12 repelling beads joined by 18 springs

Classical beads a to l move in three dimensions. Each of the springs ab, al, bc, cd, ch, cl, de, dg, dk, ef, fg, gh, gl, hi, hk, ij, jk, kl has the energy r²/2, and each of the 66 pairs of beads adds 1/r, r being their distance. Springs can cross. Enclose the lowest energy E₀.

Bounds are rounded outwards (lower ones down, upper ones up), the best c down, and energies in other dimensions up. Unless stated otherwise, gaps come from the printed bounds.

For any w > 0, 1/r ≥ m(w) − wr²/2 with m = (3/2)w^(1/3), and equality at w = 1/r³. Giving each pair a weight w leaves Σ m(w) plus a quadratic form in the positions, with the matrix Ω = L − L(w), where L is the springs' graph Laplacian and L(w) that of the weights. So Ω ⪰ 0 proves E₀ ≥ Σ m(w).

Equal weights. The degrees are 2, 2, 4, 4, 2, 2, 4, 4, 2, 2, 4, 4, and det(λ − L) = λ(λ − 2)(λ² − 5λ + 3)²(λ² − 7λ + 11)²(λ² − 10λ + 20). Its lowest nonzero root, 0.6972, must cover the eigenvalue 12w of L(w), so w = 0.0581 and E₀ ≥ 38.34.

Paths. There are 18, 24, 18, 6 pairs at graph distances D = 1, 2, 3, 4. Try w = c/D³. By Cauchy–Schwarz a pair's r² is at most D times the sum of r² along a shortest path, so it loads each spring there by c/D², shared equally among such paths. The loads, divided by c, are
al bc de fg hi jk: 1 + 3/4 + 4/9 + 2/16 = 2.3194
cd ch dk gh gl kl: 1 + (10/3)/4 + (7/2)/9 + (6/5)/16 = 2.2972
cl dg hk: 1 + (7/3)/4 + 2/9 + (4/5)/16 = 1.8556
ab ef ij: 1 + 1/4 + 1/9 + (4/5)/16 = 1.4111
Loads up to 1 keep Ω ⪰ 0, so c ≈ 0.4311. The unrounded c gives m ≈ 1.1332, 0.5666, 0.3777, 0.2833 and E₀ ≥ 42.49. Testing Ω directly allows c = 0.5181, for 45.17.

Free weights. E is convex in the Gram matrix of the beads, so its minimum in 11 dimensions is easy to find, and its unrounded distances give the best w, here rounded down.
pairs | D | r | w | m | r in 3D
ab ef ij | 1 | 1.119 | 0.714 | 1.3407 | 1.09–1.13
al bc de fg hi jk | 1 | 1.430 | 0.341 | 1.0480 | 1.42–1.44
cd ch dk gh gl kl | 1 | 1.452 | 0.326 | 1.0324 | 1.35–1.71
cl dg hk | 1 | 1.106 | 0.739 | 1.3561 | 0.95–1.20
ac bl df eg hj ik | 2 | 1.812 | 0.168 | 0.8277 | 1.75–1.84
ag ak bd bh ce ci dj ek fh fl gi jl | 2 | 2.736 | 0.0488 | 0.5481 | 2.66–2.96
cg ck dh dl gk hl | 2 | 1.649 | 0.222 | 0.9083 | 1.40–1.78
ad ah bg bk cf cj di eh el fk gj il | 3 | 2.847 | 0.0433 | 0.5267 | 2.72–2.97
af aj be bi ej fi | 3 | 3.861 | 0.0173 | 0.3879 | 3.82–4.08
ae ai bf bj ei fj | 4 | 3.941 | 0.0163 | 0.3803 | 3.89–4.04
Ω has the diagonal 0.526, 0.526, 1.472, 1.472, 0.526, 0.526, 1.472, 1.472, 0.526, 0.526, 1.472, 1.472, and exact elimination finds only the positive pivots 0.526, 0.370, 0.547, 0.846, 0.117, 0.288, 0.02, 0.429, 0.005, 0.02, 0.007. So E₀ ≥ 48.49. Weights of 14 digits (0.01 s) give 48.52, and with the best of 150 descents in 3D,
48.52 ≤ E₀ ≤ 48.86.

Relative to the upper bound, the gap is 22% with equal weights, 13% with paths, 7.6% with the best c and 0.70% with free weights. The relaxed optimum spans 4 dimensions (numerically), with Σx² = 16.4, 16.4, 1.86, 1.86 along its principal axes. The trial has Σx² = 17.1, 16.6, 3.43. Of the gap, from unrounded values, 35.0% is the quadratic form Ω, and the tangents lose 65.0%, led by the rows of cl (20.8%), cd (18.4%) and cg (18.2%). The best energies found in 1D (64.19) and in 2D (49.60) obey the same bound.